First stop band for sound in a laminate of three layers

Longitudinal waves cross an infinite laminate of period 1, obeying −(p u′)′ = λ w u with λ = (2πν)². Its layers have thicknesses d = 0.6, 0.1 and 0.3, moduli p = 50, 1 and 2, and densities w = 12, 1.5 and 8. Bound the frequencies ν₁ and ν₂ at the edges of the first gap.

Bounds are rounded outwards (lower ones down, upper ones up). Percentages come from the printed numbers, and those after “at least” are rounded down.

The edges are the two lowest antiperiodic eigenvalues λⱼ = 1/xⱼ, and by Hadamard's theorem the period's transfer matrix has (2 + tr T)/4 = Π(1 − λxⱼ). A layer with r = d/p, m = wd and φ² = λrm multiplies (u, pu′) by [[cos φ, r sin φ/φ], [−λm sin φ/φ, cos φ]]. The running product T is a power series with exact rational coefficients, shown here cut short and rounded:

through layer | r | m | T₁₁ | T₁₂ | T₂₁ | T₂₂
1 | 0.012 | 7.2 | 1 − 0.0432λ + 0.00031104λ² | 0.012 − 0.0001728λ | −7.2λ + 0.10368λ² | 1 − 0.0432λ + 0.00031104λ²
2 | 0.1 | 0.15 | 1 − 0.7707λ + 0.012812λ² | 0.112 − 0.0048328λ | −7.35λ + 0.164535λ² | 1 − 0.0525λ + 0.00067484λ²
3 | 0.15 | 2.4 | 1 − 2.0532λ + 0.24777λ² | 0.262 − 0.0418678λ | −9.75λ + 3.4812λ² | 1 − 0.5013λ + 0.043252λ²

The full, unrounded product has
(2 + tr T)/4 ≈ 1 − 0.638625 λ + 0.0727551 λ² − 0.00276236 λ³ + 5.33237×10⁻⁵ λ⁴ − 6.26952×10⁻⁷ λ⁵ + …

The xⱼ are the Green's operator's eigenvalues, all positive, and Newton's identities give its traces sₙ = Σ xⱼⁿ:
s₁ = Σr Σm/4 = 0.262×9.75/4 = 0.638625
s₂ ≈ 0.638625 s₁ − 0.0727551 × 2 ≈ 0.262332
s₃ ≈ 0.638625 s₂ − 0.0727551 s₁ + 0.00276236 × 3 ≈ 0.129356
s₄ ≈ 0.638625 s₃ − 0.0727551 s₂ + 0.00276236 s₁ − 5.33237×10⁻⁵ × 4 ≈ 0.0650748
s₅ ≈ 0.638625 s₄ − 0.0727551 s₃ + 0.00276236 s₂ − 5.33237×10⁻⁵ s₁ + 6.26952×10⁻⁷ × 5 ≈ 0.0328408

Since x₁ ≤ s₁, ν₁ ≥ 0.199 (Lyapunov, Krein). The ratio sₙ/sₙ₋₁ bounds x₁ from below, being a weighted mean of the xⱼ. Likewise the roots of (s₃ − xs₂)(s₅ − xs₄) = (s₄ − xs₃)² are Ritz values, and bound x₁ and x₂ from below. From these s₂ to s₅, x² − 0.58356x + 0.039692 ≈ 0, so x₁ ≥ 0.50495 and x₂ ≥ 0.0786. Each leaves less of s₅ for the other: x₁⁵ + x₂⁵ ≤ s₅, with x₂ ≤ x₁, gives x₁ ≤ 0.50499 and x₂ ≤ 0.106. The exact traces confirm all four. Without rounding, in terms of ν = 1/(2π√x), and ending at other traces, against a true gap of about 0.3270 (uncertified, from the roots of 2 + tr T):

last trace | ν₁ | ν₂ | share of the gap proved
1 | ≥ 0.199 | ≥ 0.281 | none
2 | [0.222, 0.249] | ≥ 0.287 | 11.6%
3 | [0.2237, 0.2267] | ≥ 0.346 | 36.5%
4 | [0.22394, 0.22415] | [0.414, 0.722] | 58.1%
5 | [0.2239664, 0.2239714] | [0.502, 0.568] | 85.0%
6 | [0.2239670, 0.2239673] | [0.540, 0.554] | 96.6%
7 | [0.2239671, 0.2239672] | [0.5490, 0.5514] | 99.4%
8 | [0.2239671, 0.2239672] | [0.55064, 0.55104] | 99.9%
9 | [0.2239671, 0.2239672] | [0.550917, 0.550987] | 99.98%

Nine traces take 21 ms and forbid 0.2239672 < ν < 0.550917, a band 84% as wide as its central frequency. By their upper bounds, the two edges supply at least 79% and 13% of s₁, and 99% and 0.44% of s₃. The travel time is Σ√(rm) ≈ 0.294 + 0.122 + 0.600, so Bragg's condition gives ν ≈ 0.492, inside the gap.